Casimir bounds for spins 1 on a heptagonal trapezohedron

All 16 sites have spin s = 1. H = Σ J Sᵢ·Sⱼ over 28 bonds:
J = 4 on 1–2, 1–14, 2–3, 3–4, 4–5, 5–6, 6–7, 7–8, 8–9, 9–10, 10–11, 11–12, 12–13, 13–14
J = 3 on 1–15, 2–16, 3–15, 4–16, 5–15, 6–16, 7–15, 8–16, 9–15, 10–16, 11–15, 12–16, 13–15, 14–16
Bound E₀, the lowest of its 4.3×10⁷ energies, by splitting H into solvable pieces.

Bounds are rounded outwards (lower ones down, upper ones up). Gaps, the slack and its shares come from the printed numbers.

If H is a sum of pieces, E₀ is at least the sum of their lowest eigenvalues. S(A) sums the spins on the sites A, so S(A)² = Σ s(s+1) + 2Σ Sᵢ·Sⱼ. Two such spins of sizes a and b, coupled to c (written a ⊗ b → c), have S(A)·S(B) = [c(c+1) − a(a+1) − b(b+1)]/2. Images are under the 28 symmetries generated by (2 14)(3 13)(4 12)(5 11)(6 10)(7 9) and (1 2 3 4 5 6 7 8 9 10 11 12 13 14)(15 16).

Minimizing each bond, E₀ ≥ −14×4×1×(1 + 1) − 14×3×1×(1 + 1) = −196. That would need S₁₅·S(1,3,5,7,9,11,13) = −7×2 = −14, below its minimum −8.

A star is a site with some of its neighbours. A linear program shares the couplings among stars:
  S₁₅·S(1,3,5,7,9,11,13) ≥ −1×(7 + 1) = −8; likewise S₁₆·S(2,4,6,8,10,12,14)
  2 S₁·S(2,14,15) ≥ −2×1×(3 + 1) = −8 [14 images]
Pairs in several pieces get their full J: 2×2 = 4 on 1–2; 2 + 1 = 3 on 1–15 (and pairs equivalent by symmetry). So E₀ ≥ −2×8 − 14×8 = −128. Bicliques such as S(1,3)·S(2,15) gain nothing.

Any state's mean energy bounds E₀ from above. A collinear state with 2, 4, 6, 8, 10, 12, 14, 15 down satisfies every bond and gives −14×4 − 14×3 = −98. In a coupled state Sᵢ acts as gᵢS(A) (projection theorem), with g = 1 at first. Joining A to B adds the energy K times the product S(A)·S(B), where K = Σ J gᵢgⱼ over the bonds between them:
  Align S(1,3,5,7,9,11,13) to 7: g = 1/7.
  Align S(2,4,6,8,10,12,14) to 7: g = 1/7.
  S(1,3,5,7,9,11,13) with S₁₅, 7 ⊗ 1 → 6: product (42 − 56 − 2)/2 = −8, K = 7×3×(1/7) = 3, energy −24; g scales by (56 − 8)/42 = 8/7 and −1/7.
  S(1,3,5,7,9,11,13,15) with S₁₆, 6 ⊗ 1 → 7: product (56 − 42 − 2)/2 = 6, K = 0, energy 0; g scales by (42 + 6)/56 = 6/7 and 1/7.
  S(1,3,5,7,9,11,13,15,16) with S(2,4,6,8,10,12,14), 7 ⊗ 7 → 0: product (0 − 56 − 56)/2 = −56, K = 14×4×(48/343)×(1/7) + 7×3×(1/7)×(1/7) = 531/343, energy −4248/49.
So E₀ ≤ −24 − 4248/49 = −5424/49, with S = 0.

method | certified E₀ | relative gap to −119.89
28 bonds | ≥ −196.00 | 63%
+ 296 stars | ≥ −128.00 | 6.8%
+ 14 bicliques | ≥ −128.00 | 6.8%
+ mixtures of S(A)², S(B)², S(A)·S(B) on pairs, ≤ 6 connected sites, stars or bicliques (<0.1 s) | ≥ −128.00 | 6.8%
SDP, ⟨O†O⟩ ≥ 0 for O linear in the spins (10 moments, <0.1 s) | ≥ −196.01 | 63%
SDP, O quadratic (329 moments, 0.5 s) | ≥ −120.63 | 0.62%
collinear | ≤ −98.00 | 18%
coupled | ≤ −110.69 | 7.7%
matrix-product state (80 multiplets kept, S = 0, 2 s) | ≤ −119.89 | 0

Uncertified ⟨Sᵢ·Sⱼ⟩, averaged over images, in the matrix-product state (coupled state in brackets): −1.337 (−1.120) on 1–2, −1.071 (−1.143) on 1–15. The last split's slack, −119.89 + 128 = 8.11, divides among its pieces by how far their means in that state (from unrounded correlations) exceed their minima:
piece | mean | minimum | share with images
2 S₁·S(2,14,15) | −7.493 | −8 | 88%
S₁₅·S(1,3,5,7,9,11,13) | −7.50 | −8 | 12%